A sum of squares for a multi-spin Ising model in a transverse field on an infinite chain of period two

Each site has a spin ½ with Pauli matrices X, Y, Z, and a string is a product of these. H is the sum of h over all shifts of the site numbers by multiples of 2. Enclose the ground-state energy per cell, e₀, for
  (a) h = 3Z₁Z₂Z₃ + 3Z₂Z₃Z₄ − 2X₁ − 2X₂
  (b) h = Z₁Z₂Z₃ + Z₂Z₃Z₄ − X₁ − X₂

Bounds are rounded outwards (lower ones down, upper ones up). Unless stated otherwise, percentages come from the rounded numbers as printed.

(a) Giving each term its own lowest eigenvalue, e₀ ≥ −10. The aim is to write the energy as a constant plus squares A†A, whose means cannot be negative. H is unchanged by shifts. Average the ground state over them, and write ≃ between operators that then have equal means. In A†A, two strings with real coefficients leave a cross term only if they commute, and a relative factor i reverses that. Take
  A₁ = 4 + 2Z₃Z₄Z₅ − 6X₃ + 3iZ₁Z₂Y₃ + 2iZ₂Y₃Z₄
    A₁†A₁ = 69 + 16Z₃Z₄Z₅ − 48X₃ + 12Z₁Z₂X₃Z₄Z₅ + 8Z₂X₃Z₅ + 36Z₁Z₂Z₃ + 24Z₂Z₃Z₄ + 12Z₁Z₄ ≃ 69 + 52Z₁Z₂Z₃ − 48X₁ + 12Z₁Z₂X₃Z₄Z₅ + 8Z₂X₃Z₅ + 24Z₂Z₃Z₄ + 12Z₁Z₄
  A₂ = 2 + Z₂Z₃Z₄ − X₄ − Z₁Z₄
    A₂² = 7 + 4Z₂Z₃Z₄ − 4X₄ − 4Z₁Z₄ − 2Z₁Z₂Z₃ ≃ 7 + 4Z₂Z₃Z₄ − 4X₂ − 4Z₁Z₄ − 2Z₁Z₂Z₃
  A₃ = 3Z₁Z₂Z₃ + 2Z₂Z₃Z₄ + 2X₂ − 4iZ₁Y₂Z₃ − 2iY₃Z₄Z₅ + 4Z₁Z₄
    A₃†A₃ = 53 + 12Z₁Z₄ − 24X₂ − 12Z₁Z₂X₃Z₄Z₅ + 24Z₂Z₃Z₄ − 8Z₂X₃Z₅ + 32Z₁Z₂Z₃
Let W = A₁†A₁ + 6A₂² + A₃†A₃, and compare it with the energy term by term:
operator | coefficient in W | in 24h
Z₁Z₂Z₃ | 52 + 6·(−2) + 32 = 72 | 72
Z₂Z₃Z₄ | 24 + 6·4 + 24 = 72 | 72
X₁ | −48 | −48
X₂ | 6·(−4) − 24 = −48 | −48
Z₁Z₂X₃Z₄Z₅ | 12 − 12 = 0 | 0
Z₂X₃Z₅ | 8 − 8 = 0 | 0
Z₁Z₄ | 12 + 6·(−4) + 12 = 0 | 0
1 | 69 + 6·7 + 53 = 164 | 0
So 24h ≃ W − 164. As ⟨W⟩ ≥ 0, e₀ ≥ −41/6 ≥ −6.8334.

For an upper bound, start from the uniform mixture with Z₁Z₂Z₃ = Z₂Z₃Z₄ = −1, repeated every two sites. With c = cos θ and s = sin θ, U = exp(iθG/2) has U†PU = cP + i·sPG if P anticommutes with G. Apply U, with all its repeats, in turn for
  G = Z₁Y₂Z₃, c₁ = 40/41, s₁ = 9/41
  G = Z₂Y₃Z₄, c₂ = 40/41, s₂ = 9/41
Only products of the fixed strings have nonzero means in the starting state, so ⟨Z₁Z₂Z₃⟩ = −c₁c₂² = −64000/68921, ⟨Z₂Z₃Z₄⟩ = −c₁²c₂ = −64000/68921, ⟨X₁⟩ = c₁²s₂ = 14400/68921, ⟨X₂⟩ = s₁c₂² = 14400/68921. This gives ⟨h⟩ = 3·(−64000/68921) + 3·(−64000/68921) − 2·(14400/68921) − 2·(14400/68921) ≤ −6.4073.

Hence −6.8334 ≤ e₀ ≤ −6.4073, a gap of 6.7% of the trial energy's depth below the spectrum's mean (at 0). A ring of 12 sites gives −6.472 (uncertified). Of the unrounded lower bound's slack in that ring, in shares rounded to add up, the squares in turn hold 33%, 31%, 36%.

(b) Term by term, e₀ ≥ −4. Average as before. Take
  A₁ = 2X₂ − 3X₃ + 2iY₃Z₄Z₅
    A₁†A₁ = 17 − 12X₂X₃ + 12Z₃Z₄Z₅ ≃ 17 − 12X₂X₃ + 12Z₁Z₂Z₃
  A₂ = 6 + 2Z₁Z₂Z₃ + 3Z₂Z₃Z₄ − 2X₂ − 3X₃
    A₂² = 62 + 24Z₁Z₂Z₃ + 36Z₂Z₃Z₄ − 24X₂ − 36X₃ + 12Z₁Z₄ + 12X₂X₃ ≃ 62 + 24Z₁Z₂Z₃ + 36Z₂Z₃Z₄ − 24X₂ − 36X₁ + 12Z₁Z₄ + 12X₂X₃
  A₃ = 3 − 2X₄ − 2Z₁Z₄
    A₃² = 17 − 12X₄ − 12Z₁Z₄ ≃ 17 − 12X₂ − 12Z₁Z₄
Let W = A₁†A₁ + A₂² + A₃²:
operator | in W | in 36h
Z₁Z₂Z₃ | 12 + 24 = 36 | 36
Z₂Z₃Z₄ | 36 | 36
X₁ | −36 | −36
X₂ | −24 − 12 = −36 | −36
X₂X₃ | −12 + 12 = 0 | 0
Z₁Z₄ | 12 − 12 = 0 | 0
1 | 17 + 62 + 17 = 96 | 0
So 36h ≃ W − 96. Thus e₀ ≥ −8/3 ≥ −2.6667.

For an upper bound, take these blocks side by side (unnormalized, with Z = 1 on ↑), repeated every four sites:
  |↑↑⟩ + |↑↓⟩ + |↓↑⟩ + 6|↓↓⟩ on sites 2 and 3, with ⟨X₂⟩ = ⟨X₃⟩ = 14/39, ⟨Z₂⟩ = ⟨Z₃⟩ = −35/39, ⟨Z₂Z₃⟩ = 35/39
  |↑↑⟩ + |↑↓⟩ + |↓↑⟩ + 6|↓↓⟩ on sites 4 and 5, with ⟨X₄⟩ = ⟨X₅⟩ = 14/39, ⟨Z₄⟩ = ⟨Z₅⟩ = −35/39, ⟨Z₄Z₅⟩ = 35/39
A term's mean is the product of its parts' means in the blocks. The terms of h and of its shift by 2 give e₀ ≤ [(−35/39)·(35/39) + (35/39)·(−35/39) − 14/39 − 14/39 + (−35/39)·(35/39) + (35/39)·(−35/39) − 14/39 − 14/39]/2 = −3542/1521 ≤ −2.3287.

Hence −2.6667 ≤ e₀ ≤ −2.3287, a gap of 15% of the trial energy's depth below the spectrum's mean (at 0). A ring of 12 sites gives −2.420. The squares hold 34%, 33%, 33%.